Which solvable potential comes closest to the Pöschl–Teller well?

In the continuum in three dimensions, H = −∇² + V(r) (ħ = 1, mass ½), with V(r) = −20 sech²(r). With n radial nodes, bound the level (n = 0, ℓ = 1) by pointwise comparison with solvable potentials. Errors, in brackets, are relative to the binding energy.

Bounds are rounded outwards (lower ones down, upper ones up). Errors and the gap come from the printed numbers.

Let U be V plus the centrifugal term. If U − W ≥ c everywhere, min–max puts each level above c plus W's level, and U − W ≤ c puts it below. Each c is proved in interval arithmetic, for rounded parameters. Only some of the forms tried are listed. On each side the last is the best, leaving aside any that barely improves on a simpler one. Errors are measured from the middle of the node count's interval.

For n = 0, ℓ = 1, U = −20 sech²(r) + 2/r², and a validated node count gives −3.4591 < E < −3.4590.
- The Coulomb form, W = s(s − 1)/r² − b/r, has the level −b²/(2n + 2s)². With s = 2 and b = 8.95: W = 2/r² − 8.95/r and U − W ≥ −0.007, tightest at r ≈ 0.77 and ∞. Adding −(8.95/4)² ≈ −5.006 gives E ≥ −5.02 (45%).
- The Pöschl–Teller form, W = α²s(s − 1)/sinh²(αr) − α²b(b + 1) sech²(αr), has the level −α²(b − s − 2n)² if b > s + 2n. With α = 1, s = 1.96 and b = 3.85: W = 1.8816/sinh²(r) − 18.6725 sech²(r) and U − W ≥ −0.036, tightest at r ≈ 0.64. Adding −(1·1.89)² ≈ −3.572 gives E ≥ −3.61 (4.4%).
- From below, the search found no gain from moving s away from 2 in the Coulomb form.
- The oscillator form, W = s(s − 1)/r² + b²r², has the level b(4n + 2s + 1). With s = 2 and b = 2.58: W = 2/r² + 6.6564r² and U − W ≤ −15.05, tightest at r ≈ 0.98. Adding 2.58·5 ≈ 12.900 gives E ≤ −2.15 (38%).
- Kratzer, with s = 3.2 and b = 22.4: W = 7.04/r² − 22.4/r and U − W ≤ 9.108, tightest at r ≈ 0.59 and 1.4. Adding −(22.4/6.4)² ≈ −12.250 gives E ≤ −3.14 (9.2%).
- Pöschl–Teller, with α = 1, s = 2 and b = 3.97: W = 2/sinh²(r) − 19.7309 sech²(r) and U − W ≤ 0.4401, tightest at r ≈ 0.90. Adding −(1·1.97)² ≈ −3.8809 gives E ≤ −3.440 (0.55%).
- From above, the search found no gain from moving s away from 2 in the oscillator form.
The gap is 4.9%. This is how far the two best curves lie from U:
r | 0.38 | 0.64 | 0.98 | 1.4 | 2
probability inside r | 2% | 15% | 49% | 83% | 98%
Pöschl–Teller, below | 0.313 | 0.0002 | 0.108 | 0.251 | 0.299
Pöschl–Teller, above | 0.026 | 0.008 | 0.001 | 0.029 | 0.111